TM gap above band 1 of a centred rectangular photonic crystal of square rods, with plane group c2mm

Light in the plane of an infinite crystal obeys −∇²E = (2πν)² εE, for the field perpendicular to the plane, where ν is 1 over the vacuum wavelength. The cell is spanned by perpendicular vectors of lengths 1 and 1.5, with the extra translation (1/2, 1/2). With centres in fractional coordinates, ε = 6 in a square of side 0.18 (parallel to the axes) centred at (0, 1/2); ε = 6 in a square of side 0.36 (parallel to the axes) centred at (0, 0); and ε = 1 elsewhere. Bound max ν₁(k) and min ν₂(k) over the Brillouin zone.

Bounds, including that on |k|, are rounded outwards (lower ones down, upper ones up). So are the percentages that bound gap/midgap, which come from the printed bounds on ν.

Wave vectors are listed in the reciprocal basis, so exp(2πi G·r) is periodic for integers G = (h, j) with h + j even, and |G|² = h² + (4/9)j². The squares fill f = 2×0.18²/1.5 ≈ 0.04320 and 2×0.36²/1.5 ≈ 0.1728 of the cell. So ε has mean 2.080 and Fourier coefficients 5 × Σ f F S, where F is the product of sin x/x at x = π × side × each Cartesian component of G, and S is the mean of exp(−2πi G·r) over the centres. These are the first few, with each entry calculated from unrounded values:

G | G² | F | S | coefficient
(1, 1) | 13/9 | 0.925, 0.726 | −1, 1 | 0.428
(0, 2) | 16/9 | 0.908, 0.662 | 1, 1 | 0.768
(2, 0) | 4 | 0.800, 0.341 | 1, 1 | 0.467
(1, 3) | 5 | 0.758, 0.273 | −1, 1 | 0.072
(2, 2) | 52/9 | 0.726, 0.225 | 1, 1 | 0.352
(0, 4) | 64/9 | 0.662, 0.042 | 1, 1 | 0.179
(3, 1) | 85/9 | 0.571, −0.067 | −1, 1 | −0.181

Write [g] for a function's matrix in the kept plane waves. Ritz's method, with [ε], gives upper bounds. By Cauchy–Schwarz, multiplication by a positive g is at least the operator that is [1/g]⁻¹ on those waves and 0 on the rest. Apply that to g = c − ε, with a constant c > 6. The omitted waves then decouple and see ε = c. So replacing [ε] by c − [1/g]⁻¹ gives lower bounds, so long as each omitted wave has |k + G|² ≥ cν².

For example, at k = (1/2, 1/2) keep the two waves with |k + G|² = 13/36, the next having 1.25. The better standing wave puts 0.2160 + 0.0855 of its square in the squares, so ν₁² ≤ (13/36)/(0.3015×6 + 0.6985×1), or ν₁ ≤ 0.380. For ν = 0.331, c ≈ 11.41, and the replacement's larger eigenvalue is c − 1/(0.3015×0.18484 + 0.6985×0.096061) ≈ 3.269, at most |k|²/ν² ≈ 3.296. So ν₁ ≥ 0.331 there.

Symmetry and time reversal leave 1/4 of the zone, a quadrilateral with corners Γ = (0, 0), (0, 1), (13/18, 0) and (5/18, 1). There |k| ≤ 0.7223, so c = (least omitted |G| − 0.7223)²/0.67², rounded down, serves up to ν = 0.67. Where a coarse search puts the edges:

waves | next G² | c | ν₁ at (13/18, 0) | ν₂ at (1/2, 1/2) | time
17 | 64/9 | 8.42 | [0.364, 0.389] | [0.403, 0.456] | 6 ms
43 | 20 | 31.3 | [0.3853, 0.3877] | [0.4475, 0.4518] | 8 ms
133 | 541/9 | 110 | [0.38718, 0.38753] | [0.45071, 0.45138] | 31 ms
347 | 149 | 293 | [0.387422, 0.387500] | [0.45115, 0.45131] | 0.3 s

With 347 waves, the symmetry points and corners have:

k | vacuum ν² | ν₁ | ν₂
Γ | 0, 13/9 (×4) | [0.000, 0.001] | [0.631, 0.632]
(1/2, 1/2) | 13/36 (×2) | [0.355, 0.356] | [0.451, 0.452]
(0, 1) | 4/9 (×2) | [0.373, 0.374] | [0.558, 0.559]
(13/18, 0) | 0.52 (×3) | [0.387, 0.388] | [0.519, 0.521]

The quadratic form is convex in k. So on a triangle, the top Ritz value in the centre's lowest state is greatest at a corner, and bounds ν₁ from above. Five triangles give ν₁ ≤ 0.4578:

corners | its ν there
Γ, (0, 1), (5/18, 1) | 0.1312, 0.4241, 0.4578
Γ, (13/36, 0), (1/2, 1/2) | 0.0436, 0.2449, 0.4038
Γ, (1/2, 1/2), (5/36, 1/2) | 0.0447, 0.4035, 0.2447
(5/36, 1/2), (1/2, 1/2), (5/18, 1) | 0.2755, 0.3747, 0.4330
(13/36, 0), (13/18, 0), (1/2, 1/2) | 0.2768, 0.4368, 0.3746

For ν₂, take the lower-bound form, replace it by its tangent in k at the centre, and add a large penalty, of rank one, on its own lowest state there. The least eigenvalue is then at most ν₂², and concave in k, so it's least at a corner. Five triangles give ν₂ ≥ 0.3920:

corners | its ν there
Γ, (0, 1), (5/18, 1) | 0.5653, 0.4934, 0.4642
Γ, (1/4, 1/4), (5/36, 1/2) | 0.6200, 0.5567, 0.5672
Γ, (13/18, 0), (1/2, 1/2) | 0.5747, 0.4115, 0.3920
(5/36, 1/2), (1/2, 1/2), (5/18, 1) | 0.5488, 0.4075, 0.4923
(1/4, 1/4), (1/2, 1/2), (5/36, 1/2) | 0.5557, 0.3990, 0.5669

Now bisect the worst cell repeatedly, each half keeping its parent's bound if that is better.

triangles | max ν₁ ≤ | min ν₂ ≥ | gap/midgap ≥ | time
2 + 2 | 0.4721 | 0.3637 | not proved | 0.1 s
5 + 5 | 0.4578 | 0.3920 | not proved | 0.5 s
20 + 20 | 0.4035 | 0.4374 | 8.0% | 2.1 s
80 + 80 | 0.3876 | 0.4509 | 15.0% | 9.3 s
240 + 240 | 0.3876 | 0.4511 | 15.1% | 25 s

So 0.3876 < ν < 0.4511 has no TM mode. Conversely ν₁ ≥ 0.387422 at (13/18, 0) and ν₂ ≤ 0.45131 at (1/2, 1/2), which encloses both edges and limits the ratio to 15.3%. Before rounding, the cutoff's uncertainty in those two levels makes up 77% of the enclosures' combined width. The Ritz states of ν₁ at about (0.711, 0) and ν₂ at (1/2, 1/2) hold 88% and 57% of their electric energy where ε = 6.

TE modes fill this gap: band 1 runs from 0 at Γ to above 0.564 at (13/18, 0).

With 149 waves and other sizes:

side | max ν₁ | min ν₂
0.15, 0.33 | [0.404, 0.406] | [0.481, 0.483]
0.17, 0.35 | [0.392, 0.394] | [0.459, 0.462]
0.19, 0.37 | [0.381, 0.383] | [0.439, 0.442]
0.21, 0.39 | [0.371, 0.374] | [0.420, 0.422]

Raising ε anywhere lowers every frequency, so 0.406 < ν < 0.42 stays free of TM modes even if each side errs independently by up to 0.03.